Anisotropic two-mode Rabi model: which of two sectors lies lower

A doublet (σz = ±1, σ₊ = σ₋† = |↑⟩⟨↓|) couples to untruncated oscillators a and b. In units of a's quantum,
H = a†a + 0.5b†b + 0.25σz + 0.3(abσ₊ + a†b†σ₋) + 0.6(a†b†σ₊ + abσ₋).
E₁ is the lowest energy among the states that H connects to |0,0,↓⟩ (no quanta in a, none in b), and E₂ the same for |0,0,↑⟩. Enclose E₂ − E₁.

Bounds, which may include a small safety margin, are rounded outwards (lower ones down, upper ones up), and pivots are rounded down. Gaps come from the printed numbers.

First sector. abσ₊ annihilates |0,0,↓⟩, and a†b†σ₊ and a†b†σ₋ alternately generate |0,0,↓⟩, |1,1,↑⟩, |2,2,↓⟩, |3,3,↑⟩, |4,4,↓⟩, …. In this chain d(n) = ⟨n|H|n⟩ and β(n) = ⟨n−1|H|n⟩², counting sites from 0.
|2j,2j,↓⟩: d(2j) = 2j + 0.5(2j) − 0.25 = 3j − 0.25, β(2j) = 0.09(2j)².
|2j+1,2j+1,↑⟩: d(2j+1) = (2j+1) + 0.5(2j+1) + 0.25 = 3j + 1.75, β(2j+1) = 0.36(2j+1)².
Thus d = −0.25, 1.75, 2.75, 4.75, 5.75, 7.75, 8.75, 10.75, … and β = 0, 0.36, 0.36, 3.24, 1.44, 9, 3.24, 17.64, ….

Second sector. abσ₋ annihilates |0,0,↑⟩, and a†b†σ₋ and a†b†σ₊ alternately generate |0,0,↑⟩, |1,1,↓⟩, |2,2,↑⟩, |3,3,↓⟩, |4,4,↑⟩, ….
|2j,2j,↑⟩: d(2j) = 2j + 0.5(2j) + 0.25 = 3j + 0.25, β(2j) = 0.36(2j)².
|2j+1,2j+1,↓⟩: d(2j+1) = (2j+1) + 0.5(2j+1) − 0.25 = 3j + 1.25, β(2j+1) = 0.09(2j+1)².
Thus d = 0.25, 1.25, 3.25, 4.25, 6.25, 7.25, 9.25, 10.25, … and β = 0, 0.09, 1.44, 0.81, 5.76, 2.25, 12.96, 4.41, ….

In the first sector, ψ = (50, −15, 3, −1) has Σψ² = 2735 and Σdψ² = −625 + 393.75 + 24.75 + 4.75 = −201.75, and the links subtract 2(750√0.36 + 45√0.36 + 3√3.24) ≥ 964.8, so ⟨H⟩ ≤ (−201.75 − 964.8)/2735 ≤ −0.426. For any weight q > 0, a link can lower the energy by at most qψ(n)² + (β/q)ψ(n−1)², by a completed square. So H ≥ diag R, with R(n) = d(n) − q(n) − β(n+1)/q(n+1) and q(0) = 0. In the second sector, q(2j) = 1.25(2j) and q(2j+1) = 0.9(2j+1) give
R(2j) = 3j + 0.25 − 1.25(2j) − 0.1(2j+1) = 0.3j + 0.15,
R(2j+1) = 3j + 1.25 − 0.9(2j+1) − 0.288(2j+2) = 0.624j − 0.226.
Beyond site 3, R(n) ≥ R(4) = 0.75 ≥ x = 0.108, so there the pivots of H − x, eliminated inwards by p(n) = d(n) − x − β(n+1)/p(n+1), are at least q(n). From q(4) = 5, rounding down:
p(3): 4.142 − 5.76/5 → 2.99
p(2): 3.142 − 0.81/2.99 → 2.871
p(1): 1.142 − 1.44/2.871 → 0.64
p(0): 0.142 − 0.09/0.64 → 0.001
All are positive, so E₂ ≥ 0.108 > −0.426 ≥ E₁.

Conversely, for E₂, ψ = (20, −9, 4, −1) has Σψ² = 498 and Σdψ² = 100 + 101.25 + 52 + 4.25 = 257.5, and the links subtract 2(180√0.09 + 36√1.44 + 4√0.81) ≥ 201.6, so ⟨H⟩ ≤ (257.5 − 201.6)/498 ≤ 0.113. For E₁, q(2j) = 2j and q(2j+1) = 2j+1 give
R(2j) = 3j − 0.25 − 2j − 0.36(2j+1) = 0.28j − 0.61,
R(2j+1) = 3j + 1.75 − (2j+1) − 0.09(2j+2) = 0.82j + 0.57.
Beyond site 3, R(n) ≥ R(4) = −0.05 ≥ x = −0.428, and from q(4) = 4:
p(3): 5.178 − 1.44/4 → 4.818
p(2): 3.178 − 3.24/4.818 → 2.505
p(1): 2.178 − 0.36/2.505 → 2.034
p(0): 0.178 − 0.36/2.034 → 0.001
Hence 0.534 ≤ E₂ − E₁ ≤ 0.113 + 0.428 = 0.541.

With more digits, and the two gaps' sum relative to the splitting of about 0.537:
last site kept | E₁ | E₂ | both gaps/splitting | decided | time
1 | [−0.431, −0.416] | [0.094, 0.167] | 0.16 | yes | 7 ms
2 | [−0.4293, −0.4246] | [0.1082, 0.1165] | 0.024 | yes | 7 ms
3 | [−0.42706, −0.42684] | [0.1091, 0.1114] | 0.0047 | yes | 8 ms
4 | [−0.427032, −0.426973] | [0.10951, 0.10972] | 5.0e-4 | yes | 8 ms
5 | [−0.4270065, −0.4270037] | [0.109550, 0.109594] | 8.7e-5 | yes | 8 ms
So 0.536553 ≤ E₂ − E₁ ≤ 0.536601 from the last row, against 0.5 without the coupling. The last row's upper states have ⟨a†a⟩ ≈ 0.0907, ⟨b†b⟩ ≈ 0.0907 and ⟨σz⟩ ≈ −0.839, against ⟨a†a⟩ ≈ 0.243, ⟨b†b⟩ ≈ 0.243 and ⟨σz⟩ ≈ 0.648 (uncertified).

With the couplings scaled by λ:
λ | E₂ − E₁
0.25 | [0.505, 0.506]
0.5 | [0.519, 0.520]
0.75 | [0.535, 0.536]
1 | [0.536, 0.537]
1.25 | [0.489, 0.490]
1.5 | [0.349, 0.350]